Closed-form bounds for a benzenoid C₃₃H₁₉ radical of eight rings in the Hubbard model

The molecule is C₃₃H₁₉, with the SMILES [CH]1C=CC=C2C=CC3=CC4=CC5=CC6=CC=CC=C6C6=C7C=CC=CC7=CC(=C56)C4=CC3=C12. Its 33 carbons, numbered in that order, have one π orbital each, and the 40 bonds are 1–2–…–29, 30–31–32–33, 1–33, 5–33, 8–32, 10–30, 12–29, 14–19, 20–29, 21–26 and 28–30. The Hamiltonian is H = −t Σ hᵢⱼ + U Σ nᵢ↑nᵢ↓, where hᵢⱼ = Σσ (c†ᵢσ cⱼσ + h.c.) hops along a bond. Here t = 1 and U = 3, so energies are in units of t.

We bracket E₀, the lowest energy of this finite lattice model with 33 π electrons, from the bond graph and its spectrum. Working figures are rounded, while bounds come from interval arithmetic.

Bounds are rounded outwards (lower ones down, upper ones up), and working figures to the nearest. Gaps and percentages come from the printed bounds.

The graph is bipartite, with the 17 atoms 1, 3, 5, 7, 9, 11, 13, 15, 17, 19, 21, 23, 25, 27, 29, 30 and 32 on one sublattice and 16 on the other, so by Lieb's theorem the ground state has spin 1/2. Its adjacency matrix A has one zero eigenvalue, and the others are ±x, where y = x² solves y¹⁶ − 40y¹⁵ + 719y¹⁴ − … + 5850 = 0. So x = 2.6227, 2.4357, 2.1573, 2.1399, 1.8222, 1.6113, 1.5482, 1.4142, 1.3530, 1.1983, 1.0898, 1 (twice), 0.7613, 0.5955 and 0.5037. Dropping the repulsion gives E₀ ≥ −2Σx ≥ −46.507.

Langer and Mattis's bound splits H − 24.75 by spin, into two copies of Tσ + 0.75Σsᵢ(nᵢσ − ½), where Tσ is one spin's hopping and sᵢ = 2nᵢ,−σ − 1 = ±1 is conserved. With s the diagonal matrix of those signs, each is at least −½tr√(A² + 0.5625 − 0.75(As + sA)). Changing sign on one sublattice reverses only the last term, so by concavity it can be dropped:
E₀ ≥ 24.75 − tr√(A² + 0.5625) ≈ 24.75 − 2(2.7278 + 2.5486 + 2.2840 + 2.2675 + 1.9705 + 1.7773 + 1.7203 + 1.6008 + 1.5470 + 1.4137 + 1.3229 + 2×1.2500 + 1.0687 + 0.9577 + 0.9034) − 0.75 = −29.2204, and the certified bound is E₀ ≥ −29.221.

Counting closed walks avoids the eigenvalues. From tr A² = 80, Jensen's inequality gives E₀ ≥ 24.75 − 33√(80/33 + 0.5625) ≥ −32.282. The graph has 40 bonds, 61 two-bond paths, 94 three-bond paths, 14 three-armed stars and eight 6-cycles, so tr A⁴ = 2×40 + 4×61 = 324 and tr A⁶ = 2×40 + 12×61 + 6×94 + 12×14 + 12×8 = 1640. The Gauss rule with these moments of y = x² has nodes at the roots of 1073y² − 7050y + 6556, 1.1213 and 5.4491, with weights 23.0648 and 9.9352. It can only overestimate √(y + 0.5625), whose fourth derivative is negative, so E₀ ≥ −29.539, which recovers 90% of the 3.061 that Jensen lost.

For upper bounds, let the two spins fill the negative levels of −A with opposite staggered potentials ±Δ. At Δ = 0.8, with ω = √(x² + Δ²), each eigenvalue ±x contributes −x²/ω to the hopping energy and Δ/ω to the total staggered moment.

x | eigenvalues | ω | x²/ω | Δ/ω
2.6227 | 2 | 2.7420 | 2.5086 | 0.2918
2.4357 | 2 | 2.5637 | 2.3141 | 0.3120
2.1573 | 2 | 2.3009 | 2.0227 | 0.3477
2.1399 | 2 | 2.2846 | 2.0044 | 0.3502
1.8222 | 2 | 1.9901 | 1.6685 | 0.4020
1.6113 | 2 | 1.7990 | 1.4432 | 0.4447
1.5482 | 2 | 1.7427 | 1.3754 | 0.4591
1.4142 | 2 | 1.6248 | 1.2309 | 0.4924
1.3530 | 2 | 1.5718 | 1.1647 | 0.5090
1.1983 | 2 | 1.4408 | 0.9966 | 0.5552
1.0898 | 2 | 1.3519 | 0.8785 | 0.5918
1.0000 | 4 | 1.2806 | 0.7809 | 0.6247
0.7613 | 2 | 1.1043 | 0.5248 | 0.7244
0.5955 | 2 | 0.9973 | 0.3556 | 0.8022
0.5037 | 2 | 0.9454 | 0.2684 | 0.8462
0.0000 | 1 | 0.8000 | 0.0000 | 1.0000

The hopping energy is −40.6364, and the moment per atom is m = 0.53807. Each atom's double occupancy is (1 − mᵢ²)/4, and uneven moments only lower the total, so this spin-density wave's repulsion is at most 24.75(1 − m²) ≈ 17.5844, and E₀ ≤ −23.051. A self-consistent unrestricted determinant reaches −23.123, with |n↑ − n↓| = 0.64 (11), 0.63 (9, 13), 0.62 (27), 0.61 (31), 0.60 (6, 7), 0.59 (4, 15, 25), 0.58 (1, 18, 22), 0.57 (2, 3, 16, 17, 23, 24), 0.49 (20), 0.48 (28, 30, 32), 0.47 (8, 12, 19, 21, 29, 33) and 0.46 (5, 10, 14, 26) on the atoms in brackets.

A product of singlets puts the six-electron ground state on the hexagons {1, 2, 3, 4, 5, 33}, {8, 9, 10, 30, 31, 32}, {12, 13, 14, 19, 20, 29} and {21, 22, 23, 24, 25, 26} (at most −4.4333 each) and the two-electron one on 6–7, 15–16, 17–18 and 27–28 (1.5 − √6.25 = −1.0000 each), and leaves one electron on atom 11. The other 12 bonds average to zero, so E₀ ≤ −21.733.

With the unrestricted determinant, −29.221 ≤ E₀ ≤ −23.123, a gap of 26% of that state's binding energy from separate atoms. The ground state is also a trial state at any other U′, with energy E₀ + (U′ − 3)D, where D = Σ⟨nᵢ↑nᵢ↓⟩. Langer and Mattis's bound is −46.507 at U′ = 0 and −15.306 at U′ = 9, so (−15.306 + 23.123)/6 ≤ D ≤ (−23.123 + 46.507)/3. The mean double occupancy D/33 therefore lies between 0.039 and 0.237.